An exciton in a square quantum well in a magnetic field

An electron and a hole with m_h/m_e = 1.5 lie between hard walls at z = 0 and 1. With p their relative momentum in the plane and r their distance, H = ½(p + A)² − 0.3∂²/∂z_e² − 0.2∂²/∂z_h² − 1/r, and A = (−y, x), in effective atomic units. In the continuum, enclose E, the lowest level with L_z = 0 that is even about the midplane, measured from ½π² + 1.

Bounds are rounded outwards (lower ones down, upper ones up), with the costs Δ rounded down, and θ and the lowest K up. Percentages come from the printed bounds, and the one after “at most” is rounded up.

With ρ the distance in the plane, 1/r ≤ 1/ρ, and dropping the diamagnetic term gives the two-dimensional level n = 1/2, E ≥ −2 − 1, the last term being B(L_z − 1)/2.

Subband n is sin(nπz). The next six pairs of electron and hole subbands of even parity, (2, 2), (1, 3), (3, 1), (2, 4), (3, 3) and (1, 5), cost 3, 16/5, 24/5, 39/5, 8 and 48/5 times ½π² more than the lowest, or at least Δ = 14.8, 15.7, 23.6, 38.4, 39.4 and 47.3. Hydrogen's ground state and the diamagnetic inequality give ⟨1/r⟩ ≤ √(2⟨K⟩) for the whole kinetic energy K. The ratio of that bound to K's excess over the threshold falls as K grows. So in the higher subbands it is greatest at their lowest K, about 20.8, where it's √41.6/14.8 ≤ θ = 0.44. So 0.56Δ is left after the attraction. Let V(ρ) be the elements of 1/r from the lowest subband, with V₁ the diagonal one. Keeping that subband alone, the planar well of depth V₁ bounds E from above. Completing a square with each higher subband's remaining cost gives the deeper well W = V₁ + ΣV²/(0.56Δ), which bounds it from below. The table shows three of the V. Its W sums five, unrounded, and charges the rest of the variance to the sixth Δ.
ρ | 1/ρ | V₁ | V to (2, 2) | V to (1, 3) | V to (3, 1) | variance of 1/r | W | 0.72/ρ + 0.33 + 0.5ρ²
0.04 | 25.0 | 8.02 | 3.2 | −1.7 | −1.7 | 41 | 10.8 | 18.3
0.06 | 16.7 | 6.84 | 2.5 | −1.3 | −1.3 | 20 | 8.30 | 12.3
0.09 | 11.1 | 5.70 | 1.8 | −0.95 | −0.95 | 8.5 | 6.40 | 8.33
0.1 | 10.0 | 5.41 | 1.6 | −0.87 | −0.87 | 6.7 | 5.97 | 7.54
0.2 | 5.00 | 3.63 | 0.73 | −0.40 | −0.40 | 1.1 | 3.73 | 3.95
0.3 | 3.33 | 2.73 | 0.39 | −0.22 | −0.22 | 0.28 | 2.76 | 2.78
0.5 | 2.00 | 1.82 | 0.14 | −0.082 | −0.082 | 0.036 | 1.82 | 1.90
0.7 | 1.43 | 1.35 | 0.067 | −0.038 | −0.038 | 0.0075 | 1.35 | 1.60
1 | 1.00 | 0.971 | 0.027 | −0.015 | −0.015 | 0.0012 | 0.971 | 1.55
2 | 0.500 | 0.496 | 0.0038 | −0.0022 | −0.0022 | 2.5e-5 | 0.496 | 2.69
The last column is proved to exceed W, so E ≥ −1 − 0.33 − 0.72²/(2·0.5²) ≥ −2.37. The mean squared separation along z is 1·(1/6 − 1/π²) ≈ 0.0653, so far out V₁ ≈ 1/ρ − 0.0327/ρ³.

Fine staircases put V₁'s level between −1.7325 and −1.7249, so E ≤ −1.7249. All the V² add up to the variance of 1/r in the lowest subband, so W's sum can stop after a few terms, with the remainder charged to the next Δ:
terms | next Δ | lower | gap/binding | seconds
0 | 14.8 | −1.9004 | 10% | 0.4
1 | 15.7 | −1.8923 | 9.7% | 0.4
2 | 23.6 | −1.8539 | 7.5% | 0.4
3 | 38.4 | −1.8291 | 6.0% | 0.4
5 | 47.3 | −1.8234 | 5.7% | 0.5
So one subband misses at most 5.8% of the binding energy, which is taken at the upper bound. The staircases' own error is 7.7% of the last gap.

The one-subband state has ⟨ρ⟩ ≈ 0.625 and ⟨V₁⟩ ≈ 2.01, and ⟨V²⟩/Δ is 0.32/14.8 ≈ 0.022 for (2, 2), 0.092/15.7 ≈ 0.0059 for (1, 3), 0.092/23.6 ≈ 0.0039 for (3, 1), 0.034/38.4 ≈ 8.9e-4 for (2, 4) and 0.14/39.4 ≈ 0.0036 for (3, 3) (uncertified).

Scaling the width, with each E measured from its own subband:
width | θ | lower | upper | gap/binding
0.3 | 0.13 | −2.2680 | −2.2552 | 0.57%
0.6 | 0.26 | −2.0053 | −1.9687 | 1.9%
0.8 | 0.35 | −1.8956 | −1.8340 | 3.4%
1 | 0.44 | −1.8234 | −1.7249 | 5.7%
1.2 | 0.54 | −1.793 | −1.633 | 9.8%